Sums of squares for the gap of a qutrit chain with a matrix-product ground state

On an infinite chain with the states |0⟩, |1⟩, |2⟩, Ω has amplitudes ⋯A(s₁)A(s₂)⋯, where
A(0) = [[1,0,0], [0,0,0], [0,0,1]]
A(1) = [[0,0,0], [1,0,0], [0,1,0]]
A(2) = [[0,1,0], [0,0,1], [0,0,0]]
In H = Σhᵢ, each h = P₁ + P₂ + P₃ + P₄ + P₅ + 3P₆ + P₇ acts on 3 adjacent sites. The P's project on the spans of these orthogonal vectors (squared norms in brackets):
P₁: φ₁ = |010⟩ (1); φ₂ = |020⟩ (1); φ₃ = |101⟩ (1); φ₄ = |111⟩ (1); φ₅ = |202⟩ (1); φ₆ = |222⟩ (1)
P₂: φ₇ = |012⟩ − |120⟩ (2); φ₈ = |021⟩ − |210⟩ (2); φ₉ = 2|000⟩ − |012⟩ − |021⟩ − |120⟩ − |210⟩ (8)
P₃: φ₁₀ = |001⟩ − |112⟩ (2); φ₁₁ = |100⟩ − |211⟩ (2); φ₁₂ = |001⟩ + |100⟩ + |112⟩ − 2|121⟩ + |211⟩ (8)
P₄: φ₁₃ = |002⟩ − |221⟩ (2); φ₁₄ = |122⟩ − |200⟩ (2); φ₁₅ = |002⟩ + |122⟩ + |200⟩ − 2|212⟩ + |221⟩ (8)
P₅: φ₁₆ = |011⟩ − |110⟩ (2)
P₆: φ₁₇ = |022⟩ − |220⟩ (2)
P₇: φ₁₈ = |102⟩ − |201⟩ (2)
Bound the bulk gap Δ.

All bounds are rounded outwards (lower ones down, upper ones up). The percentage width comes from the printed bounds.

The entries of A(s₁)A(s₂)A(s₃) give the 3-site states that occur in Ω:
(1,1): |000⟩ + |021⟩ + |210⟩
(1,2): |002⟩ + |212⟩ + |221⟩
(1,3): |022⟩ + |220⟩
(2,1): |100⟩ + |121⟩ + |211⟩
(2,2): |102⟩ + |201⟩
(2,3): |122⟩ + |200⟩ + |212⟩
(3,1): |011⟩ + |110⟩
(3,2): |001⟩ + |112⟩ + |121⟩
(3,3): |000⟩ + |012⟩ + |120⟩
They span 9 of 27 dimensions. Products of length 2 span all 3×3 matrices and 3 sites have exactly 9 zero-energy states. So on any longer stretch those differ only by their end indices, and Ω is the infinite chain's only one.

The transfer map E(X) = ΣA(s)XA(s)ᵀ is [[1,1,0], [1,0,1], [0,1,1]] on X₁₁,X₂₂,X₃₃, [[0,1], [1,0]] on X₁₂,X₂₃ (likewise transposed) and 1 on X₁₃ (likewise transposed). From (x + 1)³(x − 1)⁵(x − 2) = 0 its top eigenvalue is λ = 2, with left eigenvector L = diag(1, 1, 1) and right R = diag(1, 1, 1). The next in modulus is 1, so the correlation length is 1.44.

Upper bound. Superpose, with phases zˣ = e^(ikx), the states in which site x has B in place of A, where B(0) = e₁₃, B(1) = e₁₂, B(2) = 0 in matrix units eᵢⱼ. A term of H feels only the copies with B under it, and each φ with N ≠ 0 contributes:
φ | N = ⟨φ|BAA + zABA + z²AAB⟩ | weight × tr(N†LNR)/‖φ‖²
φ₃ | (z+z²)e₂₂ | 2 + 2 cos k
φ₄ | ze₂₁ + z²e₃₂ | 2
φ₇ | ze₁₃ | 1/2
φ₈ | −z²e₁₃ | 1/2
φ₉ | (z+z²)e₁₃ | 1/4 + (1/4) cos k
φ₁₀ | (z+z²)e₁₂ − ze₂₃ | 3/2 + cos k
φ₁₁ | −z²e₁₂ + (z+z²)e₂₃ | 3/2 + cos k
φ₁₂ | (z+2z²)e₁₂ + (2z+z²)e₂₃ | 5/4 + cos k
φ₁₆ | ze₁₁ − z²e₃₃ | 1
The sum 21/2 + (21/4) cos k, over λ³tr(LR) = 24, is the energy per site: 21/32 at k = 0. Copies 0,1,2,3 sites apart overlap by 1/3, 1/6, 1/12, 1/24, and the Fourier sum of all overlaps is the squared norm per site, 1. So Δ ≤ 21/32. The single mode Σₓe^(ikx)(Oₓ − ⟨O⟩)Ω with O = |1⟩⟨2| and k = 0 gives 19/16. Optimizing B on 1, 2, 3, 4 sites (18, 54, 162, 486 parameters, 2 s) gives Δ ≤ 21/32, 0.648, 0.645, 0.643 at k = 0.

A short certificate, checked exactly, is M = 0.5{h₁,h₂} + 0.5{h₂,h₃} + {h₁,h₃} + ΣᵢΣ_P aᵢ(P) g(P) Pᵢ ≥ 0, where h = Σg(P) P:
P | g | a₁, a₂, a₃ | g − Σa
P₁ | 1 | 0.25, 0.2, 0.26 | 0.29
P₂ | 1 | 0.4, −0.02, 0.33 | 0.29
P₃ | 1 | 0.35, −0.02, 0.38 | 0.29
P₄ | 1 | 0.37, −0.03, 0.37 | 0.29
P₅ | 1 | 0.2, 0.2, 0.31 | 0.29
P₆ | 3 | 1.2, 0.2, 1.31 | 0.29
P₇ | 1 | 0.2, 0.3, 0.21 | 0.29
The anticommutators have total weight 1 at each distance up to 2, as in H², and farther terms commute and have products ≥ 0. So the translates of M add up to at most H² − 0.29H, and Δ ≥ 0.29.

Lower bounds. Let εₘ be the least nonzero level of m consecutive terms with open ends. Terms more than 2 apart commute, so their products are ≥ 0, and ‖h‖ ≤ 3. Squaring the block and adding its translates, as Knabe did, then gives Δ ≥ (mεₘ − 2² × 3)/(m − 2), which no length below makes positive. More flexibly, a semidefinite program makes Σᵢⱼhᵢhⱼ/(m − |i − j|) − γΣhᵢ/m + Y⊗1 − 1⊗Y ≥ 0 on the block, where Y acts on the excited states of m − 1 terms, within each class of strings that they connect. Over all translates Y cancels and only distant products are missing, so H² ≥ γH and Δ ≥ γ.
m | largest matrix | εₘ ≥ | unknowns in Y | γ | seconds
3 | 31 | 0.6700 | 270 | 0.410 | 0.1
4 | 93 | 0.6031 | 2211 | 0.565 | 4
5 | 213 | 0.6220 | – | not run | 0.3

What mattered at m = 3. Each version of that inequality is limited by a worst block state (uncertified), whose products at distance 0, 1, … add up to about the best γ, in units of its energy. With Y = 0 it has 49, 2, 49% of its energy on successive terms, whereas Y forces equal shares.
version | % of its energy in the leading parts of h | products by distance | γ
Y = 0 | P₄: 69, P₁: 14, P₇: 6, P₆: 4, the rest: 7 | 1.085, −0.028, −1.063 | none
full | P₃: 25, P₄: 23, P₂: 23, P₁: 20, the rest: 9 | 1.046, 0.032, −0.669 | 0.410
The best trial state puts 36, 9, 49, <1, 6, <1, <1% of its energy in P₁, P₂, P₃, P₄, P₅, P₆, P₇.

So 0.565 ≤ Δ ≤ 0.643, a width of 12% of the upper bound. A ring of 9 sites has gap 0.627 (uncertified).